Temple's inequality by Wick ordering in two dimensions

(a) A particle in two dimensions has H = −∇² + V with V = x⁴/4 + 2x²y² + y⁴/10 (ħ²/2m = 1). E₀ is its lowest energy. Enclose E₀ from the mean and variance of H in a Gaussian.
(b) As in (a), with V = x⁴/4 + 2x²y² + y⁴/10 + x².

Bounds are rounded outwards (lower ones down, upper ones up), and energy variances are rounded up. Gaps and percentages come from the rounded numbers as printed.

(a) The ground state is unchanged by every reversal of coordinates that keeps V; let E₁ be the next such level. With V₀ = 25x²/16 + y²,
  V − V₀ = (1/4)(x² + 5y²/8 − 63/20)² + (3/1280)(y² − 10/3)² + 27x²y²/16 + x²/80 − 188/75
V₀'s first such excited state is the one that grows as y² times its Gaussian, at 5/4 + 1 + 2 + 2 = 25/4, so E₁ ≥ 25/4 − 188/75 > 37/10 = ρ. If E₁ ≥ ρ, then (H − E₀)(H − ρ) ≥ 0, so a state of mean energy η < ρ and variance σ² gives Temple's bounds η − σ²/(ρ − η) ≤ E₀ ≤ η.

If a Gaussian φ² gives x the variance α, the Wick powers :x²: = x² − α, :x³: = x³ − 3αx and :x⁴: = x⁴ − 6αx² + 3α² are orthogonal, with ⟨(:xⁿ:)²⟩ = n!αⁿ. Mixed powers are their products. In them, the constant term of Hφ/φ is η and the rest gives σ².

Take φ = e^(−x² − y²/2), with variances (1/4, 1/2). Then
  Hφ/φ = x⁴/4 + 2x²y² + y⁴/10 − 4x² − y² + 3
    = (1/4):x⁴: + 2:x²y²: + (1/10):y⁴: − (21/8):x²: − (1/5):y²: + 599/320
  σ² = (1/4)²(3/32) + 2²(1/16) + (1/10)²(3/2) + (21/8)²(1/8) + (1/5)²(1/2) ≤ 1.16
with 74% of that from :x²:. So η = 599/320 and E₀ ≥ 599/320 − 1.16/(37/10 − 599/320) > 1.237.

Take φ = e^(−3x²/4 − y²/2), with variances (1/3, 1/2). Then
  Hφ/φ = x⁴/4 + 2x²y² + y⁴/10 − 9x²/4 − y² + 5/2
    = (1/4):x⁴: + 2:x²y²: + (1/10):y⁴: − (3/4):x²: − (1/30):y²: + 209/120
  σ² = (1/4)²(8/27) + 2²(1/9) + (1/10)²(3/2) + (3/4)²(2/9) + (1/30)²(1/2) ≤ 0.604
with 74% of that from :x²y²:. So η = 209/120 and E₀ ≥ 209/120 − 0.604/(37/10 − 209/120) > 1.433.

So 1.433 ≤ E₀ ≤ 1.742, a gap of 19% of the zero-point energy. Numerically (uncertified) E₀ ≈ 1.6697. On the same scale the lower bounds 1.237 and 1.433 miss it by 26% and 14%, and the upper bounds 1.872 and 1.742 by 12% and 4.3%.

(b) With V₀ = 25x²/16 + 9y²/16,
  V − V₀ = (1/4)(x² + y²/2 − 13/8)² + (3/80)(y² − 25/12)² + 7x²y²/4 + x²/4 − 79/96
V₀'s first such excited state is the one that grows as y² times its Gaussian, at 5/4 + 3/4 + 3/2 + 3/2 = 5, so E₁ ≥ 5 − 79/96 > 41/10 = ρ.

Take φ = e^(−x² − y²/2), with variances (1/4, 1/2). Then
  Hφ/φ = x⁴/4 + 2x²y² + y⁴/10 − 3x² − y² + 3
    = (1/4):x⁴: + 2:x²y²: + (1/10):y⁴: − (13/8):x²: − (1/5):y²: + 679/320
  σ² = (1/4)²(3/32) + 2²(1/16) + (1/10)²(3/2) + (13/8)²(1/8) + (1/5)²(1/2) ≤ 0.621
with 53% of that from :x²:. So η = 679/320 and E₀ ≥ 679/320 − 0.621/(41/10 − 679/320) > 1.807.

Take φ = e^(−7x²/8 − y²/2), with variances (2/7, 1/2). Then
  Hφ/φ = x⁴/4 + 2x²y² + y⁴/10 − 33x²/16 − y² + 11/4
    = (1/4):x⁴: + 2:x²y²: + (1/10):y⁴: − (71/112):x²: − (9/70):y²: + 2041/980
  σ² = (1/4)²(384/2401) + 2²(4/49) + (1/10)²(3/2) + (71/112)²(8/49) + (9/70)²(1/2) ≤ 0.426
with 77% of that from :x²y²:. So η = 2041/980 and E₀ ≥ 2041/980 − 0.426/(41/10 − 2041/980) > 1.871.

So 1.871 ≤ E₀ ≤ 2.083, a gap of 10% of the zero-point energy. Numerically (uncertified) E₀ ≈ 2.0395. On the same scale the lower bounds 1.807 and 1.871 miss it by 11% and 8.3%, and the upper bounds 2.122 and 2.083 by 4.0% and 2.1%.